Bazley against Temple for masses 2, 1 and 20 and charges −3/4, −1 and 10

In the 3D continuum (ħ = 1), three particles with masses 2, 1 and 20 and charges −3/4, −1 and 10 have
H = p₁²/4 + p₂²/2 + p₃²/40 + 3/(4r₁₂) − 15/(2r₁₃) − 10/r₂₃.
E is the bottom of the spectrum at zero total momentum.

Final and intermediate bounds are rounded outwards (lower ones down, upper ones up), with the masses around a fixed centre rounded up. Gaps come from the printed bounds.

1. Bazley's projection. Since p₃² = (p₁ + p₂)² = p₁²/3 − p₂²/2 + (3/2)((2/3)p₁ + p₂)², the kinetic energy is at least that of masses 1.94 and 1.03 around a fixed centre. Without 3/(4r₁₂) the ground state is exp(−14.55r₁₃ − 10.3r₂₃), at −873/16 − 103/2 = −1697/16, and the next level is 309/8 higher. That alone gives E ≥ −106.063. The bare ground state has ⟨r₁₂⟩ = 3/29.1 + 3/20.6 − (3·14.55² + 7·14.55·10.3 + 3·10.3²)/(2·24.85³) ≤ 0.1835, so by Cauchy–Schwarz 3/(4r₁₂) is at least (3/4)/0.1835 times its projector. That lifts this one state and leaves the next level where it is.
E ≥ −1697/16 + min((3/4)/0.1835, 309/8) ≥ −101.976. It also shows that H's second level is at least −67.438.

2. Unscreened exponents. For ψ = exp(−13.6r₁₃ − 9.52r₂₃),
Hψ/ψ = −98.44496 − 0.02/r₁₃ − 0.004/r₂₃ + 3/(4r₁₂) − 6.4736·cos θ, with θ the angle at 3.
1/r₁₃ has mean and standard deviation 13.6, and 1/r₂₃ has 9.52; cos θ has mean 0 and variance 1/3. These are independent. Particle 2's cloud has the potential 1/r − (9.52 + 1/r)e^(−19.04r), and ⟨1/r₁₂²⟩ = ∫k dk/((1 + k²/739.84)(1 + k²/362.5216))².
⟨1/r₁₂⟩ = 13.6·9.52·(13.6² + 3·13.6·9.52 + 9.52²)/23.12³ ≈ 6.95640
⟨1/r₁₂²⟩ = 2·129.472²·275.5904/94.3296² − 8·129.472⁴·ln(13.6/9.52)/94.3296³ ≈ 83.1035, so Var(1/r₁₂) ≈ 34.712
⟨1/(r₁₂r₁₃)⟩ = 13.6²·9.52·32.64/23.12² = 107.52, so their covariance is about 12.913
⟨1/(r₁₂r₂₃)⟩ = 9.52²·13.6·36.72/23.12² = 84.672, so their covariance is about 18.447
⟨cos θ/r₁₂⟩ = 129.472²/23.12³ ≈ 1.3564
H's mean is −98.44496 − 0.02·13.6 − 0.004·9.52 + (3/4)·6.95640, between −93.538 and −93.537, so E ≤ −93.537. Its variance, about (0.02·13.6)² + (0.004·9.52)² + 6.4736²/3 + (9/16)·34.712 − 0.03·12.913 − 0.006·18.447 − 9.7104·1.3564, is at most 19.91.
Temple's inequality, mean − variance/(second level − mean), gives E ≥ −93.538 − 19.91/(93.537 − 67.438) ≥ −94.301.

3. Screened exponents. For ψ = exp(−13.4r₁₃ − 9.2r₂₃),
Hψ/ψ = −93.815 − 0.13/r₁₃ − 0.34/r₂₃ + 3/(4r₁₂) − 6.164·cos θ.
1/r₁₃ has mean and standard deviation 13.4, and 1/r₂₃ has 9.2.
⟨1/r₁₂⟩ = 13.4·9.2·(13.4² + 3·13.4·9.2 + 9.2²)/22.6³ ≈ 6.77149
⟨1/r₁₂²⟩ = 2·123.28²·264.2/94.92² − 8·123.28⁴·ln(13.4/9.2)/94.92³ ≈ 78.7974, so Var(1/r₁₂) ≈ 32.944
⟨1/(r₁₂r₁₃)⟩ = 13.4²·9.2·31.8/22.6² ≈ 102.851, so their covariance is about 12.113
⟨1/(r₁₂r₂₃)⟩ = 9.2²·13.4·36/22.6² ≈ 79.9404, so their covariance is about 17.643
⟨cos θ/r₁₂⟩ = 123.28²/22.6³ ≈ 1.3166
H's mean is −93.815 − 0.13·13.4 − 0.34·9.2 + (3/4)·6.77149, between −93.607 and −93.606, so E ≤ −93.606. Its variance, about (0.13·13.4)² + (0.34·9.2)² + 6.164²/3 + (9/16)·32.944 − 0.195·12.113 − 0.51·17.643 − 9.246·1.3166, is at most 20.49.
Temple's inequality gives E ≥ −93.607 − 20.49/(93.606 − 67.438) ≥ −94.391.

4. Retuned exponents, aimed at Temple's bound. For ψ = exp(−13.5r₁₃ − 9.4r₂₃),
Hψ/ψ = −96.50775 − 0.075/r₁₃ − 0.13/r₂₃ + 3/(4r₁₂) − 6.345·cos θ.
1/r₁₃ has mean and standard deviation 13.5, and 1/r₂₃ has 9.4.
⟨1/r₁₂⟩ = 13.5·9.4·(13.5² + 3·13.5·9.4 + 9.4²)/22.9³ ≈ 6.88245
⟨1/r₁₂²⟩ = 2·126.9²·270.61/93.89² − 8·126.9⁴·ln(13.5/9.4)/93.89³ ≈ 81.3607, so Var(1/r₁₂) ≈ 33.993
⟨1/(r₁₂r₁₃)⟩ = 13.5²·9.4·32.3/22.9² ≈ 105.518, so their covariance is about 12.605
⟨1/(r₁₂r₂₃)⟩ = 9.4²·13.5·36.4/22.9² ≈ 82.7980, so their covariance is about 18.103
⟨cos θ/r₁₂⟩ = 126.9²/22.9³ ≈ 1.3410
H's mean is −96.50775 − 0.075·13.5 − 0.13·9.4 + (3/4)·6.88245, between −93.581 and −93.580, so E ≤ −93.580. Its variance, about (0.075·13.5)² + (0.13·9.4)² + 6.345²/3 + (9/16)·33.993 − 0.1125·12.605 − 0.195·18.103 − 9.5175·1.3410, is at most 17.35.
Temple's inequality gives E ≥ −93.581 − 17.35/(93.580 − 67.438) ≥ −94.245.

Result: −94.245 ≤ E ≤ −93.606. Relative to the trial state's total binding, 93.606, the gaps are 13.3% (no repulsion), 8.9% (Bazley), 0.74% (Temple, unscreened exponents), 0.84% (Temple, screened exponents) and 0.68% (Temple, retuned exponents). A large basis gives −93.660 (uncertified), 0.585 above the lower bound and 0.054 below the upper. By Eckart's inequality, the ground state's weight in exp(−13.4r₁₃ − 9.2r₂₃) is at least (93.606 − 67.438)/(94.245 − 67.438) ≥ 0.976.

Second case. Three particles with masses 2, 1 and 20 and charges −1, −1 and 20 have
H = p₁²/4 + p₂²/2 + p₃²/40 + 1/r₁₂ − 20/r₁₃ − 20/r₂₃.

1. Bazley's projection. Since p₃² = (p₁ + p₂)² = p₁²/2 − p₂² + 2((1/2)p₁ + p₂)², the kinetic energy is at least that of masses 1.91 and 1.06 around a fixed centre. Without 1/r₁₂ the ground state is exp(−38.2r₁₃ − 21.2r₂₃), at −382 − 212 = −594, and the next level is 159 higher. That alone gives E ≥ −594. The bare ground state has ⟨r₁₂⟩ = 3/76.4 + 3/42.4 − (3·38.2² + 7·38.2·21.2 + 3·21.2²)/(2·59.4³) ≤ 0.08284, so by Cauchy–Schwarz 1/r₁₂ is at least 1/0.08284 times its projector.
E ≥ −594 + min(1/0.08284, 159) ≥ −581.93. It also shows that H's second level is at least −435.

2. Unscreened exponents. For ψ = exp(−36.4r₁₃ − 19r₂₃),
Hψ/ψ = −553.889 + 0.02/r₁₃ − 0.05/r₂₃ + 1/r₁₂ − 34.58·cos θ, with θ the angle at 3.
1/r₁₃ has mean and standard deviation 36.4, and 1/r₂₃ has 19; cos θ has mean 0 and variance 1/3. These are independent. Particle 2's cloud has the potential 1/r − (19 + 1/r)e^(−38r), and ⟨1/r₁₂²⟩ = ∫k dk/((1 + k²/5299.84)(1 + k²/1444))².
⟨1/r₁₂⟩ = 36.4·19·(36.4² + 3·36.4·19 + 19²)/55.4³ ≈ 15.29683
⟨1/r₁₂²⟩ = 2·691.6²·1685.96/963.96² − 8·691.6⁴·ln(36.4/19)/963.96³ ≈ 407.2657, so Var(1/r₁₂) ≈ 173.27
⟨1/(r₁₂r₁₃)⟩ = 36.4²·19·74.4/55.4² ≈ 610.2528, so their covariance is about 53.448
⟨1/(r₁₂r₂₃)⟩ = 19²·36.4·91.8/55.4² ≈ 393.0355, so their covariance is about 102.40
⟨cos θ/r₁₂⟩ = 691.6²/55.4³ ≈ 2.8131
H's mean is −553.889 + 0.02·36.4 − 0.05·19 + 15.29683, between −538.82 and −538.81, so E ≤ −538.81. Its variance, about (0.02·36.4)² + (0.05·19)² + 34.58²/3 + 173.27 + 0.04·53.448 − 0.1·102.40 − 69.16·2.8131, is at most 370.7.
Temple's inequality, mean − variance/(second level − mean), gives E ≥ −538.82 − 370.7/(538.81 − 435) ≥ −542.40.

3. Screened exponents. For ψ = exp(−36r₁₃ − 18.5r₂₃),
Hψ/ψ = −536.08125 − 0.2/r₁₃ − 0.575/r₂₃ + 1/r₁₂ − 33.3·cos θ.
1/r₁₃ has mean and standard deviation 36, and 1/r₂₃ has 18.5.
⟨1/r₁₂⟩ = 36·18.5·(36² + 3·36·18.5 + 18.5²)/54.5³ ≈ 14.960236
⟨1/r₁₂²⟩ = 2·666²·1638.25/953.75² − 8·666⁴·ln(36/18.5)/953.75³ ≈ 389.88393, so Var(1/r₁₂) ≈ 166.075
⟨1/(r₁₂r₁₃)⟩ = 36²·18.5·73/54.5² ≈ 589.25949, so their covariance is about 50.6910
⟨1/(r₁₂r₂₃)⟩ = 18.5²·36·90.5/54.5² ≈ 375.40628, so their covariance is about 98.6419
⟨cos θ/r₁₂⟩ = 666²/54.5³ ≈ 2.74005
H's mean is −536.08125 − 0.2·36 − 0.575·18.5 + 14.960236, between −538.96 and −538.95, so E ≤ −538.95. Its variance, about (0.2·36)² + (0.575·18.5)² + 33.3²/3 + 166.075 − 0.4·50.6910 − 1.15·98.6419 − 66.6·2.74005, is at most 384.5.
Temple's inequality gives E ≥ −538.96 − 384.5/(538.95 − 435) ≥ −542.66.

4. Retuned exponents, aimed at Temple's bound. For ψ = exp(−36.3r₁₃ − 18.8r₂₃),
Hψ/ψ = −547.92075 − 0.035/r₁₃ − 0.26/r₂₃ + 1/r₁₂ − 34.122·cos θ.
1/r₁₃ has mean and standard deviation 36.3, and 1/r₂₃ has 18.8.
⟨1/r₁₂⟩ = 36.3·18.8·(36.3² + 3·36.3·18.8 + 18.8²)/55.1³ ≈ 15.1695
⟨1/r₁₂²⟩ = 2·682.44²·1671.13/964.25² − 8·682.44⁴·ln(36.3/18.8)/964.25³ ≈ 400.691, so Var(1/r₁₂) ≈ 170.58
⟨1/(r₁₂r₁₃)⟩ = 36.3²·18.8·73.9/55.1² ≈ 602.993, so their covariance is about 52.340
⟨1/(r₁₂r₂₃)⟩ = 18.8²·36.3·91.4/55.1² ≈ 386.247, so their covariance is about 101.06
⟨cos θ/r₁₂⟩ = 682.44²/55.1³ ≈ 2.7840
H's mean is −547.92075 − 0.035·36.3 − 0.26·18.8 + 15.1695, between −538.91 and −538.90, so E ≤ −538.90. Its variance, about (0.035·36.3)² + (0.26·18.8)² + 34.122²/3 + 170.58 − 0.07·52.340 − 0.52·101.06 − 68.244·2.7840, is at most 338.0.
Temple's inequality gives E ≥ −538.91 − 338.0/(538.90 − 435) ≥ −542.17.

Result: −542.17 ≤ E ≤ −538.95. Relative to the trial state's total binding, 538.95, the gaps are 10.2% (no repulsion), 8.0% (Bazley), 0.64% (Temple, unscreened exponents), 0.69% (Temple, screened exponents) and 0.60% (Temple, retuned exponents). A large basis gives −539.27 (uncertified). By Eckart's inequality, the ground state's weight in exp(−36r₁₃ − 18.5r₂₃) is at least (538.95 − 435)/(542.17 − 435) ≥ 0.969.